A lower bound from an effective Hamiltonian: two N–H σ bonds and one lone pair of the molecule C₃H₉N (SMILES CCCN) with its C3–N bond stretched to 2.85 Å

The molecule C₃H₉N (SMILES CCCN, with its heavy atoms numbered from the left), with its C3–N bond stretched from 1.45 to 2.85 Å. Bond lengths in Å: N–H12, N–H13 1.01. We keep 6 electrons in 5 delocalized RHF/6-31G orbitals, named by their main parts, and freeze the other 28. Filled in the mean field: 1 = σ(N–H12) + σ(N–H13) + sp(N), 2 = σ(N–H12) − σ(N–H13), 3 = sp(N). Empty: 4 = σ*(N–H12) + σ*(N–H13), 5 = σ*(N–H12) − σ*(N–H13).
H = Σ h_pq E_pq + ½ Σ (pq|rs) (E_pq E_rs − δ_qr E_ps), where E_pq = a†_p↑ a_q↑ + a†_p↓ a_q↓. It is defined by these rounded integrals, in millihartree, with h_pq = h_qp and (pq|rs) = (qp|rs) = (rs|pq). Any others are small, and are set to zero.
h11 = −3792, h22 = −3210, h33 = −3099, h44 = −2348, h55 = −2427, h13 = −36, h14 = −494, h25 = −505, h34 = 198
(11|11) = 663, (11|22) = 592, (11|33) = 567, (11|44) = 570, (11|55) = 579, (22|22) = 581, (22|33) = 518, (22|44) = 527, (22|55) = 570, (33|33) = 656, (33|44) = 469, (33|55) = 535, (44|44) = 546, (44|55) = 528, (55|55) = 589
(12|12) = 144, (13|13) = 90, (14|14) = 104, (15|15) = 55, (23|23) = 33, (24|24) = 71, (25|25) = 140, (34|34) = 37, (35|35) = 50, (45|45) = 112
(11|13) = −24, (11|14) = 126, (11|25) = 93, (11|34) = −43, (22|13) = −14, (22|14) = 65, (22|25) = 70, (22|34) = −18, (33|13) = 74, (33|14) = 94, (33|25) = 135, (33|34) = −59, (44|13) = −52, (44|14) = 79, (44|25) = 25, (44|34) = −22, (55|14) = 65, (55|25) = 81, (55|34) = −18
(12|15) = 11, (12|23) = −13, (12|24) = −47, (12|35) = 64, (12|45) = 106, (13|14) = −4, (13|25) = 57, (13|34) = −4, (14|25) = 85, (14|34) = −47, (15|23) = 30, (15|24) = 45, (15|35) = 5, (15|45) = −22, (23|24) = 21, (23|35) = 9, (23|45) = −29, (24|35) = −33, (24|45) = −64, (25|34) = −48, (35|45) = 48

The aim is a lower bound on the lowest singlet level of one symmetry from a small matrix. The search is for the few configurations that have to be treated exactly. The exact low levels and their states were computed first, by diagonalization. No proof relies on them, but they were used to pose the problem, and help to choose the symmetry, where to start, which bounds to try or keep and when to stop. A ket such as |22ud0⟩ is the normalized, spin-adapted configuration with those occupations n1, n2, …, where u and d are single electrons that raise and lower the running spin by ½ (Condon–Shortley phases, creators in orbital order). Numbers are shown rounded, so 0.00 need not be exactly zero, and bounds are rounded outwards. Any number whose inputs aren't all shown comes from unrounded values, and a list of the lowest or largest may stop within a tie.

Setting up
Every term of H conserves the parity of n2 + n5. E₁ ≤ E₂ ≤ … are the levels of H on the 28 singlet configurations of 6 electrons with n2 + n5 even.
Measure energies from ⟨22200|H|22200⟩ = 2h11 + 2h22 + 2h33 + (11|11) + (22|22) + (33|33) + 4(11|22) + 4(11|33) + 4(22|33) − 2(12|12) − 2(13|13) − 2(23|23) = −2·3792 − 2·3210 − 2·3099 + 663 + 581 + 656 + 4·592 + 4·567 + 4·518 − 2·144 − 2·90 − 2·33 = −12128. The mean field of |22200⟩, F_pq = h_pq + Σ_r n_r [(pq|rr) − ½(pr|rq)], has F11 = −1045, F22 = −586, F33 = −396, F44 = 572 and F55 = 696, with the rest at most 1 in size.
The lowest diagonal energies:
  |22200⟩ at 0
  ⟨22ud0|H|22ud0⟩ = F44 − F33 − (33|44) + 2(34|34) = 572 + 396 − 469 + 2·37 = 573
  ⟨2u20d|H|2u20d⟩ = F55 − F22 − (22|55) + 2(25|25) = 696 + 586 − 570 + 2·140 = 992
  ⟨u22d0|H|u22d0⟩ = F44 − F11 − (11|44) + 2(14|14) = 572 + 1045 − 570 + 2·104 = 1255
  |22020⟩ at 1336, |22002⟩ at 1389

Round 1
Gershgorin's theorem, with positive weights w, comes from a square (w_g c_f ± w_f c_g)² in the amplitudes of each two coupled configurations. Outside a chosen model space, it puts H above the diagonal matrix G_f = H_ff − R_f/w_f, with R_f = Σ |H_fg| w_g over the others outside. If the model space has m configurations, then by min-max level m + 1 is at least the lowest row G_f.
Take |22200⟩ as the model space. To reach a target t, start at w = 1 and keep raising each weight to the first whole number above R_f/(H_ff − t).
Take the target t = 0.6 H_ff − 350, the best for the fold below of ten that were tried, each raised by bisection as far as limited weights allow. 11 rows fall short, the worst needing 967/579 = 1.7 for |22ud0⟩, 1139/884 = 1.3 for |22020⟩ and 1210/941 = 1.3 for |20220⟩. The weights settle at 30 for |22ud0⟩; 22 for |22020⟩ and |20220⟩; 20 for |2u20d⟩ and |2uudd⟩; 19 for |u2d20⟩; 7 to 18 for 21 more. For example:
  |22ud0⟩: 573 − (140·17 to |20ud2⟩ + 129·18 to |2udud⟩ + 12210 to 16 others)/30 = 9
Let i and j run over a model space, and on the span of the other configurations let H be at least a diagonal matrix with entries b_f > e. Completing the square in their amplitudes folds them into the effective Hamiltonian M_ij = H_ij − Σ_f H_if H_fj/(b_f − e) (Löwdin's partitioning). As H − e has no more negative eigenvalues than M − e, and M falls as e rises, level k is at least the lesser of e and M's k-th eigenvalue.
Fold into |22200⟩, with b_f = 0.6 H_ff − 350 and e = −89. This e is a round value near the best one, which was found numerically. The largest terms:
  |2udud⟩: coupling 81; H_ff = 1489, b_f − e = 632
  |20202⟩: coupling 140; H_ff = 1734, b_f − e = 779
  |ud2ud⟩: coupling −130; H_ff = 2214, b_f − e = 1067
  |02220⟩: coupling 104; H_ff = 2371, b_f − e = 1162
Then:
  M11 = 0 − 140²/779 − 130²/1067 − 81²/632 − … = −89.25
So E₁ ≥ −89.3.
A configuration with the coupling v to M's eigenvector costs the bound v²/(b_f − e), against a second-order estimate of v²/(H_ff − e). Moving it into the model space should save about the difference, but moving in a low configuration may instead raise every b_f.
Candidates:
  |22ud0⟩: H_ff = 573, v = 0, cost 0, estimate 0
  |2u20d⟩: H_ff = 992, v = 1.4, cost 0.006, estimate 0.002
  |20202⟩: H_ff = 1734, v = 140, cost 25, estimate 11
  |ud2ud⟩: H_ff = 2214, v = −130, cost 16, estimate 7.3
Moving in each one, with a new scan of the targets for each:
  |22ud0⟩, with t = 0.5 H_ff − 70: E₁ ≥ −80.4
  |2u20d⟩, with t = 0.5 H_ff − 130: E₁ ≥ −85.4
  |20202⟩, with t = 0.6 H_ff − 320: E₁ ≥ −71.8
  |ud2ud⟩, with t = 0.6 H_ff − 290: E₁ ≥ −83.7

Round 2
Take |22200⟩ and |20202⟩ as the model space.
Take the target t = 0.6 H_ff − 320. 11 rows fall short, the worst needing 967/549 = 1.8 for |22ud0⟩, 1139/854 = 1.3 for |22020⟩ and 1098/911 = 1.2 for |20220⟩. The weights settle at 32 for |22ud0⟩; 24 for |22020⟩; 21 for |2u20d⟩ and |20220⟩; 20 for |2uudd⟩ and |u2d20⟩; 7 to 19 for 20 more. For example:
  |22ud0⟩: 573 − (140·18 to |20ud2⟩ + 129·19 to |2udud⟩ + 12572 to 16 others)/32 = 25
Fold into |22200⟩ and |20202⟩, with b_f = 0.6 H_ff − 320 and e = −71.8. The largest terms:
  |2uudd⟩: couplings −26, −83; H_ff = 1497, b_f − e = 650
  |20220⟩: couplings 71, 112; H_ff = 1477, b_f − e = 638
  |uu2dd⟩: couplings −69, −147; H_ff = 2072, b_f − e = 995
  |ud2ud⟩: couplings −130, 127; H_ff = 2214, b_f − e = 1080
  |02202⟩: couplings 55, 144; H_ff = 2528, b_f − e = 1269
Then:
  M11 = 0 − 130²/1080 − 81²/645 − 104²/1174 − … = −63.1
  M22 = 1734 − 147²/995 − 112²/638 − 144²/1269 − … = 1636.8
  M12 = 140 + 130·127/1080 − 71·112/638 − 69·147/995 + … = 121.5
M's lower triangle:
  |22200⟩: −63.1
  |20202⟩: 121.5, 1636.82
Its eigenvalues are −71.7 and 1645.5. So E₁ ≥ −71.8.
The eigenvector for E₁ is (1.00, −0.07). Candidates:
  |22ud0⟩: H_ff = 573, v = 0, cost 0, estimate 0
  |2u20d⟩: H_ff = 992, v = 0.21, cost 0.000, estimate 0.000
  |2udud⟩: H_ff = 1489, v = 82, cost 10, estimate 4.3
  |ud2ud⟩: H_ff = 2214, v = −138.7, cost 18, estimate 8.4
  |02220⟩: H_ff = 2371, v = 104, cost 9.2, estimate 4.4
Moving in each pair, with a new scan of the targets for each:
  |22ud0⟩ and |2u20d⟩, with t = 0.4 H_ff + 200: E₁ ≥ −63.5
  |22ud0⟩ and |2udud⟩, with t = 0.5 H_ff: E₁ ≥ −61.0
  |22ud0⟩ and |ud2ud⟩, with t = 0.4 H_ff + 180: E₁ ≥ −60.0
  |22ud0⟩ and |02220⟩, with t = 0.5 H_ff: E₁ ≥ −59.6
  |2u20d⟩ and |2udud⟩, with t = 0.6 H_ff − 230: E₁ ≥ −62.9
  |2u20d⟩ and |ud2ud⟩, with t = 0.6 H_ff − 230: E₁ ≥ −62.8
  |2u20d⟩ and |02220⟩, with t = 0.6 H_ff − 230: E₁ ≥ −61.8
  |2udud⟩ and |ud2ud⟩, with t = 0.6 H_ff − 230: E₁ ≥ −58.6
  |2udud⟩ and |02220⟩, with t = 0.6 H_ff − 240: E₁ ≥ −58.7
  |ud2ud⟩ and |02220⟩, with t = 0.6 H_ff − 250: E₁ ≥ −56.7

Round 3
Take |22200⟩, |20202⟩, |ud2ud⟩ and |02220⟩ as the model space.
Take the target t = 0.6 H_ff − 250. 12 rows fall short, the worst needing 900/479 = 1.9 for |22ud0⟩, 845/647 = 1.3 for |2u20d⟩ and 1049/784 = 1.3 for |22020⟩. The weights settle at 33 for |22ud0⟩; 24 for |22020⟩; 20 for |2u20d⟩, |2uudd⟩ and |2u02d⟩; 19 for |2udud⟩ and |u2d20⟩; 5 to 17 for 17 more. For example:
  |22ud0⟩: 573 − (129·19 to |2udud⟩ + 140·17 to |20ud2⟩ + 10678 to 14 others)/33 = 103
Fold into |22200⟩, |20202⟩, |ud2ud⟩ and |02220⟩, with b_f = 0.6 H_ff − 250 and e = −56.7. The largest terms:
  |22ud0⟩: couplings 0, 0, 62, 5.7; H_ff = 573, b_f − e = 150.5
  |20220⟩: couplings 71, 112, 167, 144; H_ff = 1477, b_f − e = 693
  |u22d0⟩: couplings 1.4, 0, 100, −65; H_ff = 1255, b_f − e = 560
  |uu2dd⟩: couplings −69, −147, 102, −147; H_ff = 2072, b_f − e = 1050
  |02202⟩: couplings 55, 144, 167, 112; H_ff = 2528, b_f − e = 1323.5
  |00222⟩: couplings 0, 104, −130, 140; H_ff = 3901, b_f − e = 2147
Then:
  M11 = 0 − 81²/700 − 71²/693 − 66²/917 − … = −35.5
  M22 = 1734 − 147²/1050 − 112²/693 − 144²/1323.5 − … = 1656.6
  M33 = 2214 − 167²/693 − 62²/150.5 − 167²/1323.5 − … = 2071.7
  M44 = 2371 − 144²/693 − 147²/1050 − 90²/608 − … = 2259.5
  M24 = 0 − 112·144/693 − 147·147/1050 − 144·112/1323.5 + … = −62.9
M's lower triangle:
  |22200⟩: −35.5
  |20202⟩: 108.4, 1656.6
  |ud2ud⟩: −146.8, 107.2, 2071.7
  |02220⟩: 73.0, −62.9, 106.2, 2259.5
Its eigenvalues are −56.6, 1632.1, 2069.1 and 2307.7. So E₁ ≥ −56.7.
The eigenvector for E₁ is (0.99, −0.07, 0.07, −0.04). Candidates:
  |22ud0⟩: H_ff = 573, v = 4.34, cost 0.13, estimate 0.030
  |2u20d⟩: H_ff = 992, v = −1.1, cost 0.003, estimate 0.001
  |2udud⟩: H_ff = 1489, v = 81.6, cost 9.5, estimate 4.3
  |20220⟩: H_ff = 1477, v = 70, cost 7.1, estimate 3.2
  |u2d20⟩: H_ff = 1851, v = 68.4, cost 5.1, estimate 2.45
Moving in each pair, with a new scan of the targets for each:
  |22ud0⟩ and |2u20d⟩, with t = 870: E₁ ≥ −49.3
  |22ud0⟩ and |2udud⟩, with t = 620: E₁ ≥ −47.4
  |22ud0⟩ and |20220⟩, with t = 670: E₁ ≥ −48.3
  |22ud0⟩ and |u2d20⟩, with t = 610: E₁ ≥ −47.8
  |2u20d⟩ and |2udud⟩, with t = 0.6 H_ff − 150: E₁ ≥ −49.9
  |2u20d⟩ and |20220⟩, with t = 0.6 H_ff − 180: E₁ ≥ −51.5
  |2u20d⟩ and |u2d20⟩, with t = 0.6 H_ff − 150: E₁ ≥ −52.3
  |2udud⟩ and |20220⟩, with t = 0.7 H_ff − 340: E₁ ≥ −47.3
  |2udud⟩ and |u2d20⟩, with t = 380: E₁ ≥ −47.8
  |20220⟩ and |u2d20⟩, with t = 0.6 H_ff − 160: E₁ ≥ −50.1

Round 4
Take |22200⟩, |20202⟩, |ud2ud⟩, |02220⟩, |2udud⟩ and |20220⟩ as the model space.
Take the target t = 0.7 H_ff − 340. Nine rows fall short, the worst needing 741/512 = 1.4 for |22ud0⟩, 1006/741 = 1.4 for |22020⟩ and 1333/1022 = 1.3 for |2u02d⟩. The weights settle at 28 for |22ud0⟩ and |22020⟩; 25 for |2u02d⟩; 22 for |u2d20⟩; 21 for |2uudd⟩ and |uud2d⟩; 20 for |22002⟩; 6 to 19 for 15 more. For example:
  |22ud0⟩: 573 − (140·19 to |20ud2⟩ + 92·19 to |udu2d⟩ + 9813 to 12 others)/28 = 65
Fold into |22200⟩, |20202⟩, |ud2ud⟩, |02220⟩, |2udud⟩ and |20220⟩, with b_f = 0.7 H_ff − 340 and e = −47.3. The largest terms:
  |22ud0⟩: couplings 0, 0, 62, 5.7, 129, −30; H_ff = 573, b_f − e = 108
  |2u20d⟩: couplings 1.4, 17, −18, 0, −19, −91; H_ff = 992, b_f − e = 402
  |2uudd⟩: couplings −26, −83, 45, 0, −48, 57; H_ff = 1497, b_f − e = 755
  |u22d0⟩: couplings 1.4, 0, 100, −65, 86, 66; H_ff = 1255, b_f − e = 586
  |uu2dd⟩: couplings −69, −147, 102, −147, −45, 78; H_ff = 2072, b_f − e = 1158
  |02202⟩: couplings 55, 144, 167, 112, 0, 0; H_ff = 2528, b_f − e = 1477
  |00222⟩: couplings 0, 104, −130, 140, 0, 55; H_ff = 3901, b_f − e = 2438
Then:
  M11 = 0 − 66²/1003 − 69²/1158 − 50²/680 − … = −17.4
  M22 = 1734 − 147²/1158 − 144²/1477 − 83²/755 − … = 1680.3
  M33 = 2214 − 62²/108 − 167²/1477 − 100²/586 − … = 2109.1
  M44 = 2371 − 147²/1158 − 90²/642.5 − 112²/1477 − … = 2296.7
  M35 = 5 − 62·129/108 − 100·86/586 + 102·45/1158 + … = −73.9
M's lower triangle:
  |22200⟩: −17.4
  |20202⟩: 120.6, 1680.3
  |ud2ud⟩: −129.1, 133.7, 2109.1
  |02220⟩: 89.2, −35.6, 139.1, 2296.7
  |2udud⟩: 84.1, −22.7, −73.9, −6.3, 1286.2
  |20220⟩: 74.7, 127.5, 155.3, 155.6, −1.3, 1414.5
Its lowest eigenvalues are −47.3, 1278.6, 1335.4, 1678.8 and 2100.8. So E₁ ≥ −47.3.
The eigenvector for E₁ is (0.99, −0.07, 0.07, −0.04, −0.06, −0.05). Candidates:
  |22ud0⟩: H_ff = 573, v = −2.4, cost 0.053, estimate 0.009
  |22020⟩: H_ff = 1336, v = 32.13, cost 1.6, estimate 0.75
  |22002⟩: H_ff = 1389, v = 48.7, cost 3.5, estimate 1.65
  |2u20d⟩: H_ff = 992, v = 4.36, cost 0.047, estimate 0.018
  |u2d20⟩: H_ff = 1851, v = 73, cost 5.3, estimate 2.8
Moving in each pair, with a new scan of the targets for each, but keeping equal weights where they do nearly as well:
  |22ud0⟩ and |22020⟩, with equal weights: E₁ ≥ −44.98
  |22ud0⟩ and |22002⟩, with t = 720: E₁ ≥ −43.30
  |22ud0⟩ and |2u20d⟩, with t = 810: E₁ ≥ −44.69
  |22ud0⟩ and |u2d20⟩, with t = 720: E₁ ≥ −43.24
  |22020⟩ and |22002⟩, with t = 340: E₁ ≥ −44.14
  |22020⟩ and |2u20d⟩, with t = 0.7 H_ff − 200: E₁ ≥ −45.02
  |22020⟩ and |u2d20⟩, with t = 430: E₁ ≥ −42.74
  |22002⟩ and |2u20d⟩, with t = 0.6 H_ff − 70: E₁ ≥ −44.27
  |22002⟩ and |u2d20⟩, with t = 430: E₁ ≥ −41.98
  |2u20d⟩ and |u2d20⟩, with t = 0.7 H_ff − 230: E₁ ≥ −44.29

Round 5
Take |22200⟩, |20202⟩, |ud2ud⟩, |02220⟩, |2udud⟩, |20220⟩, |22002⟩ and |u2d20⟩ as the model space.
Take the target t = 430. Two rows fall short, needing 663/143 = 4.6 for |22ud0⟩ and 723/562 = 1.3 for |2u20d⟩. The weights settle at 6 for |22ud0⟩; 2 for |2u20d⟩, |u22d0⟩ and |22020⟩; 1 elsewhere. For example:
  |22ud0⟩: 573 − (140 to |20ud2⟩ + 67·2 to |2u20d⟩ + 550 to 10 others)/6 = 436
Fold into |22200⟩, |20202⟩, |ud2ud⟩, |02220⟩, |2udud⟩, |20220⟩, |22002⟩ and |u2d20⟩, with b_f = G_f and e = −41.98. The largest terms:
  |22ud0⟩: couplings 0, 0, 62, 5.7, 129, −30, 68, 10; H_ff = 573, b_f − e = 478
  |22020⟩: couplings 37, 0, 0, 90, −10, 33, 112, −187; H_ff = 1336, b_f − e = 891
  |2uudd⟩: couplings −26, −83, 45, 0, −48, 57, 57, −104; H_ff = 1497, b_f − e = 497
  |u22d0⟩: couplings 1.4, 0, 100, −65, 86, 66, 0, −25; H_ff = 1255, b_f − e = 860
  |u2d02⟩: couplings −7.1, 18, 18, 0, −118, 0, −113, 112; H_ff = 1956, b_f − e = 1047
  |uu2dd⟩: couplings −69, −147, 102, −147, −45, 78, 0, −59; H_ff = 2072, b_f − e = 1339
  |uud2d⟩: couplings 0, 0, −22, −99, 15, 52, 0, 125; H_ff = 2640, b_f − e = 1101
  |02202⟩: couplings 55, 144, 167, 112, 0, 0, 90, 0; H_ff = 2528, b_f − e = 2100
Then:
  M11 = 0 − 69²/1339 − 37²/891 − 55²/2100 − … = −7.98
  M22 = 1734 − 147²/1339 − 83²/497 − 144²/2100 − … = 1684.23
  M33 = 2214 − 167²/2100 − 100²/860 − 62²/478 − … = 2145.58
  M44 = 2371 − 147²/1339 − 90²/891 − 99²/1101 − … = 2308.55
  M78 = 0 + 112·187/891 + 113·112/1047 + 57·104/497 + … = 36.41
M's lower triangle:
  |22200⟩: −7.98
  |20202⟩: 124.33, 1684.23
  |ud2ud⟩: −126.72, 135.56, 2145.58
  |02220⟩: 89.81, −28.28, 135.12, 2308.55
  |2udud⟩: 75.67, −26.54, −15.20, 0.04, 1414.94
  |20220⟩: 76.81, 126.83, 139.64, 150.56, −29.02, 1416.94
  |22002⟩: 45.25, 39.41, −16.58, −18.85, −52.89, −9.36, 1318.075
  |u2d20⟩: 66.53, −29.31, 19.90, −28.04, −101.63, 28.67, 36.41, 1738.35
Its lowest eigenvalues are −41.97, 1285.95, 1343.69, 1402.08 and 1695.44. So E₁ ≥ −41.98.

A trial state for E₁
Let ψ be the normalized lowest state in a trial space of selected configurations, with the mean μ (an upper bound), the residual r = (H − μ)ψ and the variance σ² = |r|². Select |22200⟩, |20202⟩, |ud2ud⟩, |02220⟩, |2udud⟩, |20220⟩, |22002⟩ and |u2d20⟩. Then μ = −36.996 and σ² = 6800. Here ψ = 0.99|22200⟩ − 0.08|20202⟩ + 0.07|ud2ud⟩ − 0.06|2udud⟩ − 0.04|02220⟩ − 0.04|20220⟩ − 0.04|u2d20⟩ + ….
The largest |r| are 46 on |02202⟩, 42 on |uu2dd⟩ and 35 on |22020⟩. Add all above 20, and then any whose new residuals are above it, which takes the trial space from eight to 13 configurations. Then μ = −39.996 and σ² = 641.

Result
So E₁ lies in [−41.98, −39.9], a window of 2.08. Diagonalization gives E₁ = −40.310 and E₂ = 509 (computed).